A sum of squares for the XXZ model on an infinite chain of period two

Each site has a spin ½ with Pauli matrices X, Y, Z, and a string is a product of these. H is the sum of h over all shifts of the site numbers by multiples of 2. Enclose the ground-state energy per cell, e₀, for
  h = −3X₁X₂ − 3Y₁Y₂ − 3X₂X₃ − 3Y₂Y₃ − Z₁Z₂ − Z₂Z₃

Bounds are rounded outwards (lower ones down, upper ones up). Unless stated otherwise, percentages come from the rounded numbers as printed.

Giving each term its own lowest eigenvalue, e₀ ≥ −14. The aim is to write the energy as a constant plus squares A†A, whose means cannot be negative. H is unchanged by shifts. Average the ground state over them, and write ≃ between operators that then have equal means. In A†A, two strings with real coefficients leave a cross term only if they commute, and a relative factor i reverses that. Take
  A₁ = 6 − 2X₁X₂ − 3Y₁Y₂ − 4X₂X₃ − 3Y₂Y₃ − 2Z₁Z₂ − 3Z₂Z₃ − 2Z₁Z₃
    A₁² = 91 − 36X₁X₂ − 44Y₁Y₂ − 66X₂X₃ − 60Y₂Y₃ − 24Z₁Z₂ − 52Z₂Z₃ − 12Z₁Z₃ + 16X₁X₃ + 18Y₁Y₃
  A₂ = 8 + 4Z₂Z₃ − 3X₃X₄ − 2Y₃Y₄ + 2Z₁Z₃ − 2X₃X₅ − 2Y₃Y₅
    A₂² = 105 + 64Z₂Z₃ − 48X₃X₄ − 32Y₃Y₄ + 32Z₁Z₃ − 32X₃X₅ − 32Y₃Y₅ + 16Z₁Z₂ − 12Z₃Z₄ + 12X₄X₅ + 8Y₄Y₅ − 8Z₃Z₅ ≃ 105 + 64Z₂Z₃ − 48X₁X₂ − 32Y₁Y₂ + 24Z₁Z₃ − 32X₁X₃ − 32Y₁Y₃ + 4Z₁Z₂ + 12X₂X₃ + 8Y₂Y₃
Let W = 2A₁² + A₂², and compare it with the energy term by term:
operator | coefficient in W | in 40h
X₁X₂ | 2·(−36) − 48 = −120 | −120
Y₁Y₂ | 2·(−44) − 32 = −120 | −120
X₂X₃ | 2·(−66) + 12 = −120 | −120
Y₂Y₃ | 2·(−60) + 8 = −112 | −120
Z₁Z₂ | 2·(−24) + 4 = −44 | −40
Z₂Z₃ | 2·(−52) + 64 = −40 | −40
Z₁Z₃ | 2·(−12) + 24 = 0 | 0
X₁X₃ | 2·16 − 32 = 0 | 0
Y₁Y₃ | 2·18 − 32 = 4 | 0
1 | 2·91 + 105 = 287 | 0
So 40h ≃ W − 287 − 8Y₂Y₃ + 4Z₁Z₂ − 4Y₁Y₃. As ⟨W⟩ ≥ 0 and no string's mean exceeds 1 in size, e₀ ≥ (−287 − 8 − 4 − 4)/40 = −7.575.

For an upper bound, take the state (unnormalized, with Z = 1 on ↑), repeated every two sites:
  2|↑↑⟩ − 3|↑↓⟩ − 3|↓↑⟩ + 2|↓↓⟩ on sites 2 and 3, with ⟨X₂⟩ = ⟨X₃⟩ = −12/13, ⟨Y₂⟩ = ⟨Z₂⟩ = ⟨Y₃⟩ = ⟨Z₃⟩ = 0, ⟨X₂X₃⟩ = 1, ⟨Y₂Y₃⟩ = 5/13, ⟨Z₂Z₃⟩ = −5/13
A term's mean is the product of its parts' means in the blocks. This gives ⟨h⟩ = −3·(−12/13)·(−12/13) − 3 − 3·(5/13) + 5/13 = −1069/169 ≤ −6.3254.

Hence −7.575 ≤ e₀ ≤ −6.3254, a gap of 20% of the trial energy's depth below the spectrum's mean (at 0). A ring of 12 sites gives −6.968 (uncertified). Of the unrounded lower bound's slack in that ring, in shares rounded to add up, the squares in turn hold 21%, 48%, and the leftover terms 31%.